An acceptor in a spherical valence band without spin–orbit coupling in an exchange field

The Luttinger parameters are γ₁ = 1 and γ₂ = γ₃ = 0.2. With spin-1 matrices J, in effective atomic units, H = 0.9p² − 0.6(p·J)² − 0.2J_z − 1/r. Enclose E, the lowest level with F_z = L_z + J_z = 0 and even parity, in the 3D continuum.

Bounds are rounded outwards (lower ones down, upper ones up). Gaps and percentages come from the printed numbers.

The bands' inverse masses are 0.6 and 1.8. At p = 0 the states J_z = 1, 0, −1 have energies −0.2, 0 and 0.2, so the lowest edge is E₀ = −0.2. The kinetic energy is ½p·Gp for a 9×9 matrix G, whose symmetric choice has eigenvalues 0 (×3), 1.2 (×5) and 3. The momenta commute, so 0.6iε_abc J_c can be added to G_ab for free, which makes them 0.6 (×8) and 4.2.

The kinetic energy is at least 0.3p², and the sector's lowest Coulomb level has n = 1, so E ≥ −1/(2·0.6·1²) − 0.2 ≥ −1.0334. From above, the trial function e^(−λr) with nℓ, m, spin = 1s, 0, 0 has ⟨H⟩ = 0.5λ² − λ, and λ = 1 gives E ≤ −0.5.

To prove E ≥ ε, show that H − ε has no negative eigenvalue. For a share t of the kinetic energy, write H − ε = [t(p² + λ²)/2 − 1/r] + W. The bracket is diagonal in the Sturmians, which are Coulomb functions with the common exponent λ and ⟨1/r⟩ = 1. Its entries are tλn − 1, with n = radial nodes + ℓ + 1, so only the first few are negative. W is a sum of squares ‖Xψ‖². Projecting each Xψ on a few Sturmians can only lower it, and leaves a finite matrix (Bazley–Fox).

Take t = 0.59, λ = 1.5 and ε = −0.8638, so that W = ½p·(G − 0.59)p + diag(0.00005, 0.20005, 0.40005). Drop the last term, which is positive. Let c₁ to c₁₀ be ψ's coefficients on (nℓ, m, spin) = (1s, 0, 0), (2s, 0, 0), (3s, 0, 0), (3d, 1, −1), (3d, 0, 0), (3d, −1, 1), (4s, 0, 0), (4d, 1, −1), (4d, 0, 0), (4d, −1, 1). The bracket is nonnegative on all others, and on these it gives
  −0.115c₁² + 0.77c₂² + 1.655c₃² + 1.655c₄² + 1.655c₅² + 1.655c₆² + 2.54c₇² + 2.54c₈² + 2.54c₉² + 2.54c₁₀².
Projected on n ≤ 3, the term in p·(G − t)p adds
  0.2768(c₁ + (√2/3)c₂ − (√3/3)c₃ + (40√2/41)c₄ − (80√6/123)c₅ + (40√2/41)c₆ − (1/3)c₇ + (40√3/123)c₈ − (80/123)c₉ + (40√3/123)c₁₀)²
  + 0.3075(c₂ − (√2/2)c₇ + (20√6/41)c₈ − (40√2/41)c₉ + (20√6/41)c₁₀)²
  + 0.02217(c₄ − (40√3/101)c₅ + (60/101)c₆ + (√6/6)c₈ − (20√2/101)c₉ + (10√6/101)c₁₀)²
  + 0.01613(c₅ − 0.3828c₆ + (√6/6)c₉ − 0.1563c₁₀)²
  + 0.01198(c₆ + (√6/6)c₁₀)²
  + 0.01848(c₈ − (40√3/101)c₉ + (60/101)c₁₀)²
  + 0.01344(c₉ − 0.3828c₁₀)²
  + 0.009986(c₁₀)².
The sum has the diagonal 0.162, 1.14, 1.75, 2.20, 2.38, 2.20, 2.72, 3.09, 3.27, 3.09. Eliminating c₁₀ down to c₁ gives the pivots 3.09, 3.14, 2.91, 2.65, 2.16, 2.18, 1.96, 1.70, 0.970, 0.012. With no negative pivots, E ≥ −0.8638.

Now every square is projected on n ≤ N + 1 and ℓ ≤ max ℓ + 1. The upper bound is Rayleigh–Ritz's on n ≤ N, with its own λ, and both are checked in interval arithmetic.
N | max ℓ | functions | λ | t | lower | upper | gap/binding | seconds, given λ
1 | 0 | 1 | 1.3 | 0.58 | −0.700 | −0.50 | 0.46 | 0.09
2 | 1 | 2 | 1.2 | 0.598 | −0.662 | −0.50 | 0.37 | 0.09
3 | 2 | 6 | 1.2 | 0.59 | −0.650 | −0.6284 | 0.049 | 0.09
5 | 4 | 17 | 1.2 | 0.59 | −0.6412 | −0.6353 | 0.014 | 0.1
7 | 5 | 31 | 1.2 | 0.59 | −0.6389 | −0.63630 | 0.0060 | 0.1
10 | 6 | 64 | 1.2 | 0.59 | −0.63765 | −0.63666 | 0.0023 | 0.1
14 | 7 | 104 | 1.2 | 0.59 | −0.63716 | −0.636766 | 9.0e-4 | 0.2
20 | 8 | 200 | 1.2 | 0.59 | −0.63694 | −0.636787 | 3.5e-4 | 0.4
28 | 10 | 358 | 1.2 | 0.59 | −0.636848 | −0.636790 | 1.3e-4 | 0.8
40 | 13 | 634 | 1.2 | 0.59 | −0.636812 | −0.636791 | 4.8e-5 | 2
The binding energy obeys 0.436791 ≤ E₀ − E ≤ 0.436812, and relative gaps use its lower end. The earlier lower bounds fall short of the best upper one by 91% (heaviest mass) and 52% (the worked projection).

Keeping only the lowest angular momenta, at N = 20 and the same λ, with t searched afresh:
max ℓ | its weight in ψ at N = 40 (uncertified) | lower | upper
0 | 0.91238 | −0.658 | −0.49
2 | 0.08761 | −0.63694 | −0.636778
4 | 7.8e-6 | −0.63694 | −0.636787
6 | 4.0e-10 | −0.63694 | −0.636787

The best Ritz function's moments (uncertified), with the first trial's in brackets, are ⟨1/r⟩ ≈ 1.26 (1.00), ⟨r⟩ ≈ 1.24 (1.50), ⟨p²⟩ ≈ 1.87 (1.00), ⟨J_z⟩ ≈ 0.0281 (0) and ⟨J_z²⟩ ≈ 0.0567 (0).

Other levels, bounded the same way:
sector | level | lower | upper | level − E ≥ | ≤
F_z = 1, even | 1 | −0.81533 | −0.81528 | −0.17854 | −0.17846
F_z = 1, odd | 1 | −0.37610 | −0.37608 | 0.26069 | 0.26074
F_z = 0, odd | 1 | −0.34373 | −0.34372 | 0.29306 | 0.29310

The sector's lowest level of H + gJ_z is concave in g, and its slope is the mean ⟨J_z⟩. So the chords between lower bounds at ±g and E ≤ −0.636791 enclose that mean.
g | lower at g | lower at −g | mean ≥ | ≤
0.06 | −0.635420 | −0.638854 | 0.022 | 0.035
0.006 | −0.636647 | −0.636984 | 0.0240 | 0.0322
0.0006 | −0.636796 | −0.636829 | −0.009 | 0.064